From DQG towards DQG+T1+T2, one inequality at a time: 1-borylbutadiene (C₄H₇B), (6e, 7o)

The model geometry is planar Cs, with these bond lengths in Å: C1–C2 1.33; C2–C3 1.44; C3–C4 1.35; B–C4 1.53; C1–H1 1.08; C1–H2 1.08; C2–H3 1.08; C3–H4 1.08; C4–H5 1.09; B–H6 1.17; B–H7 1.17. Angles: C4–C3–C2 125°, C1–C2–C3 123°, B–C4–C3 124°, H4–C3–C2 116°, H3–C2–C3 116°, H5–C4–C3 116°, H1–C1–C2 121°, H2–C1–C2 122°, H6–B–C4 120°, H7–B–C4 120°. Dihedrals: C4–C3–C2–C1 180°, B–C4–C3–C2 180°, H1–C1–C2–C3 0°, H6–B–C4–C3 0°. H is the Coulomb Hamiltonian of 6 electrons in the 7 natural orbitals of a ¹A′ CASSCF/def2-SVP solution, with 15 inner orbitals (15 a′) kept full. This finite model is defined by its integrals in double precision, and its lower bounds say nothing about the continuum.

Orbitals (Cs labels; main atomic weights; outer means beyond the valence shells):
1 (a′): σ(C1–C2); C1 2p 37%, C2 2p 37%
2 (a″): π(C–C); C2 2p 40%, C1 2p 26%, C3 2p 23%
3 (a″): π(C–C, B–C); C4 2p 40%, C1 2p 23%, C3 2p 21%
4 (a″): mixed π; C1 2p 29%, C4 2p 29%, C3 2p 26%
5 (a″): π*(C–C); C2 2p 38%, C3 2p 29%, C1 2p 21%
6 (a′): σ*(C1–C2); C1/C2 2s 47%, C1 2p 25%
7 (a″): partly outer

The determinant Φ with occupations |2220000⟩ lies at −180.0461 hartree. E is H's lowest singlet eigenvalue, in millihartree (mEh) from there, and −E will be called the correlation energy. Starting from the DQG lower bound, how much does each short violated inequality of type T1 or T2 buy?

Energy bounds are rounded outwards (lower ones down, upper ones up). The gaps and percentages that follow come from the printed numbers.

⟨H⟩ is linear in the one- and two-electron density matrices (the moments), so its minimum under conditions that every state obeys is a lower bound, here certified in interval arithmetic. The minimizing moments are called the optimum. With annihilators a, occupations n = a†a and their total N, ⟨B†B⟩ ≥ 0 for any linear combination B of monomials aa (D), a†a† (Q) or a†a (G). For aaa (T1) or a†aa (T2), the three-electron terms cancel in ⟨B†B + BB†⟩ ≥ 0. The moments are spin-invariant, and obey the sum rules ⟨X(N − 6)⟩ = ⟨XS_z⟩ = 0 for X = 1 or a†a.

Full CI (260 ¹A′ functions) gives a state Ψ with the leading weights |2220000⟩ 0.912, |2202000⟩ 0.029, |2111100⟩ 0.025, |2022000⟩ 0.0061, |2020200⟩ 0.0056, |2200200⟩ 0.0031 and occupations 1.984, 1.939, 1.898, 0.105, 0.054, 0.016, 0.004. Ψ proves E ≤ −82.6722 and is numerically exact, so a lower bound's gap to that is its own slack. DQG gives E ≥ −87.33, a gap of 5.6% of the correlation energy, and DQG+T1+T2 gives E ≥ −82.7624 (0.11%, in 3.4 s). Each step below finds a few monomials that expose a violation in the last optimum, imposes the condition on all their combinations (a small block of its matrix), and minimizes again. Progress is given as a share of the way from DQG to DQG+T1+T2. Moments are uncertified, and those of the DQG optimum include the occupations 1.982, 1.936, 1.886, 0.116, 0.058, 0.017, 0.005.

Step 1. The optimum violates T2 on orbitals 2 [π(C–C)], 3 [π(C–C, B–C)] and 5 [π*(C–C)]. Take B₁ = a†₂↓a₅↑a₃↑ and B₂ = a†₃↓a₅↑a₂↑ (braces are anticommutators).
rounded mean of | Ψ | DQG
{B₁†, B₁} = (1−n₂↓)n₃↑n₅↑ + n₂↓(1−n₃↑)(1−n₅↑) = n₂↓ − n₂↓n₃↑ − n₂↓n₅↑ + n₃↑n₅↑ | 0.0380 | 0.0466
{B₂†, B₂} = n₂↑(1−n₃↓)n₅↑ + (1−n₂↑)n₃↓(1−n₅↑) | 0.0124 | 0.0058
{B₁†, B₂} = −[n₅↑ + (1−n₅↑)]a†₃↑a†₃↓a₂↓a₂↑ = −a†₃↑a†₃↓a₂↓a₂↑ | −0.0166 | −0.0194
In the last column the cross term's size exceeds the Cauchy–Schwarz limit √(0.0466×0.0058) = 0.0164. For B = B₁ + 2B₂, ⟨B†B + BB†⟩ = 0.0466 + 4×0.0058 − 4×0.0194 = −0.0078, against 0.0212 in Ψ. Then E ≥ −87.29, up by 0.04, and 0.9% of the way.

Step 2. The optimum violates T2 on orbitals 2 [π(C–C)], 3 [π(C–C, B–C)], 4 [mixed π] and 5 [π*(C–C)]. Take B₁ = a†₃↓a₄↑a₂↑ and B₂ = a†₃↓a₅↑a₃↑.
rounded mean of | Ψ | after step 1
{B₁†, B₁} = n₂↑(1−n₃↓)n₄↑ + (1−n₂↑)n₃↓(1−n₄↑) = n₃↓ − n₂↑n₃↓ + n₂↑n₄↑ − n₃↓n₄↑ | 0.0379 | 0.0456
{B₂†, B₂} = n₃↑(1−n₃↓)n₅↑ + (1−n₃↑)n₃↓(1−n₅↑) | 0.0103 | 0.0041
{B₁†, B₂} = [(1−n₃↓) + n₃↓]a†₂↑a†₄↑a₅↑a₃↑ = a†₂↑a†₄↑a₅↑a₃↑ | −0.0166 | −0.0161
In the last column the cross term's size exceeds the Cauchy–Schwarz limit √(0.0456×0.0041) = 0.0137. For B = B₁ + 3B₂, ⟨B†B + BB†⟩ = 0.0456 + 9×0.0041 − 6×0.0161 = −0.0141, against 0.0310 in Ψ. Then E ≥ −87.25, up by 0.04, and 1.8% of the way.

Step 3. The optimum violates T2 on orbitals 2 [π(C–C)], 3 [π(C–C, B–C)] and 5 [π*(C–C)]. Take B₁ = a†₂↓a₅↑a₃↑, B₂ = a†₃↓a₅↑a₂↑ and B₃ = a†₃↓a₅↑a₃↑.
rounded mean of | Ψ | after step 2
{B₁†, B₁} = (1−n₂↓)n₃↑n₅↑ + n₂↓(1−n₃↑)(1−n₅↑) = n₂↓ − n₂↓n₃↑ − n₂↓n₅↑ + n₃↑n₅↑ | 0.0380 | 0.0473
{B₂†, B₂} = n₂↑(1−n₃↓)n₅↑ + (1−n₂↑)n₃↓(1−n₅↑) | 0.0124 | 0.0078
{B₃†, B₃} = n₃↑(1−n₃↓)n₅↑ + (1−n₃↑)n₃↓(1−n₅↑) | 0.0103 | 0.0059
{B₁†, B₂} = −[n₅↑ + (1−n₅↑)]a†₃↑a†₃↓a₂↓a₂↑ = −a†₃↑a†₃↓a₂↓a₂↑ | −0.0166 | −0.0192
{B₁†, B₃} = −[n₃↑n₅↑ − (1−n₃↑)(1−n₅↑)]a†₃↓a₂↓ = (1 − n₃↑ − n₅↑)a†₃↓a₂↓ | −0.0061 | −0.0019
{B₂†, B₃} = [(1−n₃↓)n₅↑ − n₃↓(1−n₅↑)]a†₂↑a₃↑ = −(n₃↓ − n₅↑)a†₂↑a₃↑ | −0.0030 | −0.0041
For B = B₁ + 2B₂ + B₃, the last column gives ⟨B†B + BB†⟩ = 0.0473 + 4×0.0078 + 0.0059 − 4×0.0192 − 2×0.0019 − 4×0.0041 = −0.0126, against 0.0073 in Ψ. Then E ≥ −87.11, up by 0.14, and 4.8% of the way.

Step 4. The optimum violates T2 on orbitals 2 [π(C–C)], 4 [mixed π] and 5 [π*(C–C)]. Take B₁ = a†₂↓a₄↑a₂↑, B₂ = a†₄↓a₅↑a₄↑ and B₃ = a†₅↓a₅↑a₄↑.
rounded mean of | Ψ | after step 3
{B₁†, B₁} = n₂↑(1−n₂↓)n₄↑ + (1−n₂↑)n₂↓(1−n₄↑) = n₂↓ − n₂↑n₂↓ + n₂↑n₄↑ − n₂↓n₄↑ | 0.0112 | 0.0057
{B₂†, B₂} = n₄↑(1−n₄↓)n₅↑ + (1−n₄↑)n₄↓(1−n₅↑) | 0.0031 | 0.0025
{B₃†, B₃} = n₄↑n₅↑(1−n₅↓) + (1−n₄↑)(1−n₅↑)n₅↓ | 0.0035 | 0.0020
{B₁†, B₂} = −[n₄↑ + (1−n₄↑)]a†₂↑a†₄↓a₅↑a₂↓ = −a†₂↑a†₄↓a₅↑a₂↓ | −0.0014 | −0.0013
{B₁†, B₃} = −[n₄↑ + (1−n₄↑)]a†₂↑a†₅↓a₅↑a₂↓ = −a†₂↑a†₅↓a₅↑a₂↓ | −0.0018 | −0.0036
{B₂†, B₃} = −[n₄↑n₅↑ − (1−n₄↑)(1−n₅↑)]a†₅↓a₄↓ = (1 − n₄↑ − n₅↑)a†₅↓a₄↓ | −0.0022 | −0.0029
For B = B₁ + B₂ + B₃, the last column gives ⟨B†B + BB†⟩ = 0.0057 + 0.0025 + 0.0020 − 2×0.0013 − 2×0.0036 − 2×0.0029 = −0.0054, against 0.0070 in Ψ. Then E ≥ −87.02, up by 0.09, and 6.8% of the way.

Step 5. The optimum violates T1 on orbitals 1 [σ(C1–C2)], 2 [π(C–C)] and 6 [σ*(C1–C2)]. Take B₁ = a₆↓a₂↑a₁↑ and B₂ = a₆↑a₂↓a₁↑.
rounded mean of | Ψ | after step 4
{B₁†, B₁} = n₁↑n₂↑n₆↓ + (1−n₁↑)(1−n₂↑)(1−n₆↓) = 1 − n₁↑ − n₂↑ − n₆↓ + n₁↑n₂↑ + n₁↑n₆↓ + n₂↑n₆↓ | 0.0027 | 0.0016
{B₂†, B₂} = n₁↑n₂↓n₆↑ + (1−n₁↑)(1−n₂↓)(1−n₆↑) | 0.0009 | 0.0003
{B₁†, B₂} = [n₁↑ + (1−n₁↑)]a†₂↑a†₆↓a₆↑a₂↓ = a†₂↑a†₆↓a₆↑a₂↓ | 0.0009 | 0.0020
In the last column the cross term's size exceeds the Cauchy–Schwarz limit √(0.0016×0.0003) = 0.0007. For B = B₁ − B₂, ⟨B†B + BB†⟩ = 0.0016 + 0.0003 − 2×0.0020 = −0.0021, against 0.0018 in Ψ. Then E ≥ −87.01, up by 0.01, and 7.0% of the way.

Step 6. The optimum violates T1 on orbitals 1 [σ(C1–C2)], 2 [π(C–C)], 3 [π(C–C, B–C)] and 6 [σ*(C1–C2)]. Take B₁ = a₆↑a₂↑a₁↑ and B₂ = a₆↑a₃↑a₁↑.
rounded mean of | Ψ | after step 5
{B₁†, B₁} = n₁↑n₂↑n₆↑ + (1−n₁↑)(1−n₂↑)(1−n₆↑) = 1 − n₁↑ − n₂↑ − n₆↑ + n₁↑n₂↑ + n₁↑n₆↑ + n₂↑n₆↑ | 0.0003 | 0.0003
{B₂†, B₂} = n₁↑n₃↑n₆↑ + (1−n₁↑)(1−n₃↑)(1−n₆↑) | 0.0005 | 0.0001
{B₁†, B₂} = [n₁↑n₆↑ − (1−n₁↑)(1−n₆↑)]a†₂↑a₃↑ = −(1 − n₁↑ − n₆↑)a†₂↑a₃↑ | 0.0003 | 0.0012
In the last column the cross term's size exceeds the Cauchy–Schwarz limit √(0.0003×0.0001) = 0.0002. For B = B₁ − B₂, ⟨B†B + BB†⟩ = 0.0003 + 0.0001 − 2×0.0012 = −0.0020, against 0.0002 in Ψ. Then E ≥ −86.90, up by 0.11, and 9.4% of the way.

Step 7. The optimum violates T1 on orbitals 1 [σ(C1–C2)], 5 [π*(C–C)] and 6 [σ*(C1–C2)]. Take B₁ = a₆↑a₅↑a₁↓ and B₂ = a₆↑a₅↓a₁↑.
rounded mean of | Ψ | after step 6
{B₁†, B₁} = n₁↓n₅↑n₆↑ + (1−n₁↓)(1−n₅↑)(1−n₆↑) = 1 − n₁↓ − n₅↑ − n₆↑ + n₁↓n₅↑ + n₁↓n₆↑ + n₅↑n₆↑ | 0.0028 | 0.0015
{B₂†, B₂} = n₁↑n₅↓n₆↑ + (1−n₁↑)(1−n₅↓)(1−n₆↑) | 0.0009 | −0.0003
{B₁†, B₂} = [n₆↑ + (1−n₆↑)]a†₁↓a†₅↑a₅↓a₁↑ = a†₁↓a†₅↑a₅↓a₁↑ | 0.0008 | 0.0014
The last column's −0.0003 for B₂ is already impossible, and the cross term makes it worse. For B = B₁ − B₂, ⟨B†B + BB†⟩ = 0.0015 − 0.0003 − 2×0.0014 = −0.0016, against 0.0021 in Ψ. Then E ≥ −86.89, up by 0.01, and 9.6% of the way.

Step 8. The optimum violates T2 on orbitals 1 [σ(C1–C2)], 3 [π(C–C, B–C)] and 6 [σ*(C1–C2)]. For B = a†₃↓a₆↑a₁↑, {B†, B} = n₁↑(1−n₃↓)n₆↑ + (1−n₁↑)n₃↓(1−n₆↑) = n₃↓ − n₁↑n₃↓ + n₁↑n₆↑ − n₃↓n₆↑ has the mean 0.0005 in Ψ, but −0.0008 in that optimum. Then E ≥ −86.87, up by 0.02, and 10% of the way.

Some later steps, taken in the same way:
step | type | the block's lowest eigenvalue | E ≥ | of the way | gap over −E
10 | T2 | −0.0013 | −86.67 | 14% | 4.8%
15 | T2 | −0.00079 | −86.51 | 18% | 4.6%
20 | T2 | −0.00063 | −86.40 | 20% | 4.5%
30 | T2 | −0.00038 | −86.19 | 25% | 4.3%
40 | T2 | −0.00012 | −86.03 | 28% | 4.1%

At step 10, withdrawing the block of step 1, 2, 3, 4, 5, 6, 7 or 8 would cost under 0.01, 0.01, 0.15, 0.04, under 0.01, 0.33, under 0.01 or under 0.01 mEh. After step 40, the whole matrices still have an eigenvalue of −0.0038 in T1 and −0.0055 in T2.